Local energies for two electrons on two squares that share a corner

The bonds ⟨ij⟩ are 1–2, 1–3, 2–4, 3–4, 4–5, 4–6, 5–7, 6–7. An up and a down electron hop with amplitude −t, and have energy U on the same site and V on bonded sites. Enclose the lowest eigenvalue E₀ for
  (a) t = 3 on 1–2, 1–3, 5–7, 6–7 and 1 elsewhere; U = −4; V = −2
  (b) t = 1; U = 12; V = −4
  (c) t = 1; U = −2; V = 1

Bounds are rounded outwards (lower ones down, upper ones up). Percentages come from the rounded numbers as printed.

(a) Let ψ depend on the particles' sites, in the order named. No off-diagonal element is positive, so by Perron–Frobenius some ground state is nonnegative and has every symmetry. Up to the site permutations (1 7)(2 5 3 6) and (2 3), and exchanging the electrons, the amplitudes (with their weights) are ψ₁ on [1,1] (2), ψ₂ on [1,2] (8), ψ₃ on [1,4] (4), ψ₄ on [1,5] (8), ψ₅ on [1,7] (2), ψ₆ on [2,2] (4), ψ₇ on [2,3] (4), ψ₈ on [2,4] (8), ψ₉ on [2,5] (8), ψ₁₀ on [4,4] (1). The weight w counts the configurations that share an amplitude. H is symmetric for the squared norm Σ wψ², and ⟨H⟩ = Σ wψ(Hψ)/Σ wψ². On the amplitudes, H acts as
  (Hψ)₁ = −4ψ₁ − 12ψ₂
  (Hψ)₂ = −3ψ₁ − 2ψ₂ − ψ₃ − 3ψ₆ − 3ψ₇
  (Hψ)₃ = −2ψ₂ − 2ψ₄ − 6ψ₈
  (Hψ)₄ = −ψ₃ − 3ψ₅ − 6ψ₉
  (Hψ)₅ = −12ψ₄
  (Hψ)₆ = −6ψ₂ − 4ψ₆ − 2ψ₈
  (Hψ)₇ = −6ψ₂ − 2ψ₈
  (Hψ)₈ = −3ψ₃ − ψ₆ − ψ₇ − 2ψ₈ − 2ψ₉ − ψ₁₀
  (Hψ)₉ = −6ψ₄ − 2ψ₈
  (Hψ)₁₀ = −8ψ₈ − 4ψ₁₀
The row sums are −16, −12, −10, −10, −12, −12, −8, −10, −8, −12, so E₀ ≥ −16 (Gershgorin).

For any positive ψ, the lowest level is a weighted average of the entry-by-entry ratios Hψ/ψ, as the overlap of ψ with that nonnegative ground state shows. So the least ratio is a lower bound (Barta), while ⟨H⟩ is an upper bound. ψ = (6, 4, 2, 1, 1, 4, 3, 2, 1, 2) gives Hψ = (−72, −49, −22, −11, −12, −44, −28, −21, −10, −24), with ratios of about −12, −12.25, −11, −11, −12, −11, −9.33, −10.5, −10, −12. The least gives E₀ ≥ −49/4 = −12.25, and ⟨H⟩ = (−864 − 1568 − 176 − 88 − 24 − 704 − 336 − 336 − 80 − 48)/(72 + 128 + 16 + 8 + 2 + 64 + 36 + 32 + 8 + 4) = −2112/185 ≤ −11.4162.

ψ = (19, 12, 6, 4, 5, 11, 7, 5, 3, 6) gives Hψ = (−220, −141, −62, −39, −48, −126, −82, −58, −34, −64), with ratios of about −11.58, −11.75, −10.33, −9.75, −9.6, −11.45, −11.71, −11.6, −11.33, −10.67. The least gives E₀ ≥ −47/4 = −11.75, and ⟨H⟩ = (−8360 − 13536 − 1488 − 1248 − 480 − 5544 − 2296 − 2320 − 816 − 384)/(722 + 1152 + 144 + 128 + 50 + 484 + 196 + 200 + 72 + 36) = −4559/398 ≤ −11.4547.

Hence −11.75 ≤ E₀ ≤ −11.4547, a gap of 4.0% of the trial energy's depth below the best unsymmetrized configuration (at −4). Numerically (uncertified) E₀ ≈ −11.5362, so the lower bound has 72% of the slack.

(b) Now
  (Hψ)₁ = 12ψ₁ − 4ψ₂
  (Hψ)₂ = −ψ₁ − 4ψ₂ − ψ₃ − ψ₆ − ψ₇
  (Hψ)₃ = −2ψ₂ − 2ψ₄ − 2ψ₈
  (Hψ)₄ = −ψ₃ − ψ₅ − 2ψ₉
  (Hψ)₅ = −4ψ₄
  (Hψ)₆ = −2ψ₂ + 12ψ₆ − 2ψ₈
  (Hψ)₇ = −2ψ₂ − 2ψ₈
  (Hψ)₈ = −ψ₃ − ψ₆ − ψ₇ − 4ψ₈ − 2ψ₉ − ψ₁₀
  (Hψ)₉ = −2ψ₄ − 2ψ₈
  (Hψ)₁₀ = −8ψ₈ + 12ψ₁₀
The row sums are 8, −8, −6, −4, −4, 8, −4, −10, −4, 4, so E₀ ≥ −10.

ψ = (1, 2, 2, 1, 1, 1, 2, 4, 2, 2) gives Hψ = (4, −14, −14, −7, −4, 0, −12, −27, −10, −8), with ratios 4, −7, −7, −7, −4, 0, −6, −6.75, −5, −4. The least gives E₀ ≥ −7, and ⟨H⟩ = (8 − 224 − 112 − 56 − 8 − 96 − 864 − 160 − 16)/(2 + 32 + 16 + 8 + 2 + 4 + 16 + 128 + 32 + 4) = −382/61 ≤ −6.2622.

ψ = (3, 11, 11, 5, 4, 4, 10, 20, 8, 9) gives Hψ = (−8, −72, −72, −31, −20, −14, −62, −130, −50, −52), with ratios of about −2.67, −6.55, −6.55, −6.2, −5, −3.5, −6.2, −6.5, −6.25, −5.78. The least gives E₀ ≥ −72/11 ≥ −6.5455, and ⟨H⟩ = (−48 − 6336 − 3168 − 1240 − 160 − 224 − 2480 − 20800 − 3200 − 468)/(18 + 968 + 484 + 200 + 32 + 64 + 400 + 3200 + 512 + 81) ≤ −6.3977.

Hence −6.5455 ≤ E₀ ≤ −6.3977, a gap of 6.2% of the trial energy's depth below the best unsymmetrized configuration (at −4). Numerically E₀ ≈ −6.4092, so the lower bound has 92% of the slack.

(c) Now
  (Hψ)₁ = −2ψ₁ − 4ψ₂
  (Hψ)₂ = −ψ₁ + ψ₂ − ψ₃ − ψ₆ − ψ₇
  (Hψ)₃ = −2ψ₂ − 2ψ₄ − 2ψ₈
  (Hψ)₄ = −ψ₃ − ψ₅ − 2ψ₉
  (Hψ)₅ = −4ψ₄
  (Hψ)₆ = −2ψ₂ − 2ψ₆ − 2ψ₈
  (Hψ)₇ = −2ψ₂ − 2ψ₈
  (Hψ)₈ = −ψ₃ − ψ₆ − ψ₇ + ψ₈ − 2ψ₉ − ψ₁₀
  (Hψ)₉ = −2ψ₄ − 2ψ₈
  (Hψ)₁₀ = −8ψ₈ − 2ψ₁₀
The row sums are −6, −3, −6, −4, −4, −6, −4, −5, −4, −10, so E₀ ≥ −10.

ψ = (1, 1, 1, 1, 1, 1, 1, 1, 1, 2) gives Hψ = (−6, −3, −6, −4, −4, −6, −4, −6, −4, −12), with ratios −6, −3, −6, −4, −4, −6, −4, −6, −4, −6. The least gives E₀ ≥ −6, and ⟨H⟩ = (−12 − 24 − 24 − 32 − 8 − 24 − 16 − 48 − 32 − 24)/(2 + 8 + 4 + 8 + 2 + 4 + 4 + 8 + 8 + 4) = −61/13 ≤ −4.6923.

ψ = (5, 4, 7, 4, 4, 8, 5, 8, 5, 20) gives Hψ = (−26, −21, −32, −21, −16, −40, −24, −42, −24, −104), with ratios of about −5.2, −5.25, −4.57, −5.25, −4, −5, −4.8, −5.25, −4.8, −5.2. The least gives E₀ ≥ −21/4 = −5.25, and ⟨H⟩ = (−260 − 672 − 896 − 672 − 128 − 1280 − 480 − 2688 − 960 − 2080)/(50 + 128 + 196 + 128 + 32 + 256 + 100 + 512 + 200 + 400) = −5058/1001 ≤ −5.0529.

Hence −5.25 ≤ E₀ ≤ −5.0529, a gap of 6.5% of the trial energy's depth below the best unsymmetrized configuration (at −2). Numerically E₀ ≈ −5.0673, so the lower bound has 93% of the slack.